Quantum bond vibrations in a C₂₁H₁₃⁺ skeleton with five six-membered rings

In a Su–Schrieffer–Heeger model without Coulomb terms, 20 π electrons in all, each of spin ½, move on 21 carbon atoms, bonded along 1–2–3–4–5–6–7–8–9–10–11–12–3, 1–13–11, 5–17–16–15–14–6, 7–12, 14–21–20–19–18–15. The one-electron matrix h has −t on each of the 25 bonds, and each t is the coordinate of its own untruncated oscillator, with the potential (t − 1)²/κ and the quantum ω. In units of an unstrained bond's hopping, κ = 0.4 and ω = 0.05. Enclose the ground energy E, counted from the free oscillators' zero-point energy.

Bounds are rounded outwards (lower ones down, upper ones up), and both terms of a bond's energy are rounded so as to lower it. The tables' gaps come from the printed numbers.

At t = 1, det(x + h) = x(x − 1)(x + 1)(x¹⁸ − 24x¹⁶ + 239x¹⁴ − 1292x¹² + 4163x¹⁰ − 8251x⁸ + 9994x⁶ − 7070x⁴ + 2617x² − 380). The occupied Hückel levels are −2.562, −2.248, −1.824, −1.741, −1.464, −1.228, −1.130, −1.000, −0.845, −0.621, which before rounding give −29.325. A Lewis structure that doubles 1–13, 3–12, 4–5, 6–7, 8–9, 10–11, 14–21, 15–18, 16–17, 19–20, at t = 1.4, gives E ≤ −10·2.4 = −24.

At any geometry the electrons' energy is at least −tr|X| − μ, with X = h − μ, and tr|X| ≤ tr(A + XA⁻¹X)/2 for every matrix A > 0. That is quadratic in the t's, so H lies above a set of softened harmonic oscillators. For μ = 0 and a diagonal A, each atom adds −A/2. A bond gains −ct², with c the mean of 1/A on its two atoms, and its ground energy is −c/(1 − κc) + (ω/2)(√(1 − κc) − 1).
A = 1.9, as in McClelland's bound, gives E ≥ −21·0.95 − 25(0.6667 + 0.0028) = −36.6875. Better, take A = 1.8 on the 13 atoms with two bonds and 2.2 on the eight atoms with three bonds:
eight bonds of type 2–2: c = 5/9, 1 − κc = 7/9, energy −0.7143 − 0.003
ten bonds of type 2–3: c = 50/99, 1 − κc = 79/99, energy −0.633 − 0.0027
seven bonds of type 3–3: c = 5/11, 1 − κc = 9/11, energy −0.5556 − 0.0024
So E ≥ −(13·1.8 + 8·2.2)/2 − 8·0.7173 − 10·0.6357 − 7·0.558 = −36.5014.

From above, relaxing the bonds to t = 1 + κp, with p the bond order, moves the levels to −3.13, −2.77, −2.26, −2.17, −1.83, −1.53, −1.39, −1.25, −1.05, −0.82, at an elastic cost of 3.506. From the unrounded levels, that determinant gives E ≤ −32.826, and mixing in states with one phonon and one electron–hole pair gives E ≤ −32.854 (30 ms). The unrounded levels' HOMO–LUMO gap goes from 0.621 to 0.816. The tables give upper minus lower bound relative to the upper bound's gain over Hückel, here 3.529. The choice A = |X|, with μ at the Fermi level, makes the inequality exact at one geometry. At the relaxed one its diagonal is 1.70, 1.59, 1.98, 1.53, 1.98, 1.87, 1.95, 1.60, 1.70, 1.60, 1.98, 1.91, 1.59, 1.94, 1.96, 1.63, 1.62, 1.63, 1.68, 1.68, 1.63. The first two rows are worked above, and each later bound is a separate certificate with a full matrix A.
A | E ≥ | gap
a number | −36.6875 | 109%
by number of bonds | −36.5014 | 103%
|X| with every t ≈ 1.23 | −32.964 | 3.1%
|X| at the relaxed geometry | −32.938 | 2.4%
optimized (90 ms) | −32.936 | 2.3%

At the relaxed geometry the comparison potential touches the true one and is convex, so for classical nuclei that geometry is the global minimum (to 10⁻⁶ in energy). The optimized A leaves frequencies of 0.74 to 0.90 times ω. Against the determinant it loses 0.110, 0.84% of that in the potential's minimum and 99.16% in zero-point energy, while the phonon admixture gains 0.028. Uncertified:
bonds | Hückel p | relaxed t | mean t in the lower bound
1–2, 1–13 | 0.67 | 1.27 | 1.27
2–3, 10–11, 11–13 | 0.55 | 1.22 | 1.22
3–4, 14–21 | 0.57 | 1.23 | 1.23
3–12, 15–16 | 0.51 | 1.20 | 1.20
4–5 | 0.59 | 1.24 | 1.24
5–6, 7–12 | 0.54 | 1.22 | 1.22
5–17 | 0.50 | 1.19 | 1.19
6–7 | 0.48 | 1.19 | 1.19
6–14 | 0.50 | 1.20 | 1.20
7–8, 15–18 | 0.58 | 1.23 | 1.23
8–9 | 0.66 | 1.26 | 1.26
9–10 | 0.68 | 1.27 | 1.27
11–12 | 0.53 | 1.21 | 1.21
14–15 | 0.53 | 1.22 | 1.21
16–17 | 0.77 | 1.32 | 1.31
18–19 | 0.71 | 1.29 | 1.28
19–20 | 0.62 | 1.24 | 1.24
20–21 | 0.71 | 1.29 | 1.29

one change | range of relaxed t | E ≥, relaxed A | E ≥, optimized A | E ≤ | gap
ω = 0.03 | as above | −32.893 | −32.892 | −32.843 | 1.4%
ω = 0.3 | as above | −33.489 | −33.454 | −32.973 | 13%
ω = 0.5 | as above | −33.931 | −33.848 | −33.050 | 21%
ω = 1 | as above | −35.034 | −34.774 | −33.201 | 41%
κ = 0.1 | 1.05 to 1.08 | −30.230 | −30.230 | −30.207 | 2.6%
κ = 0.2 | 1.10 to 1.16 | −31.134 | −31.133 | −31.090 | 2.4%
κ = 0.3 | 1.14 to 1.24 | −32.036 | −32.035 | −31.972 | 2.4%
κ = 1.2 | 1.51 to 2.00 | −40.144 | −40.131 | −39.915 | 2.0%
κ = 1.5 | 1.62 to 2.27 | unstable | −42.836 | −42.567 | 2.0%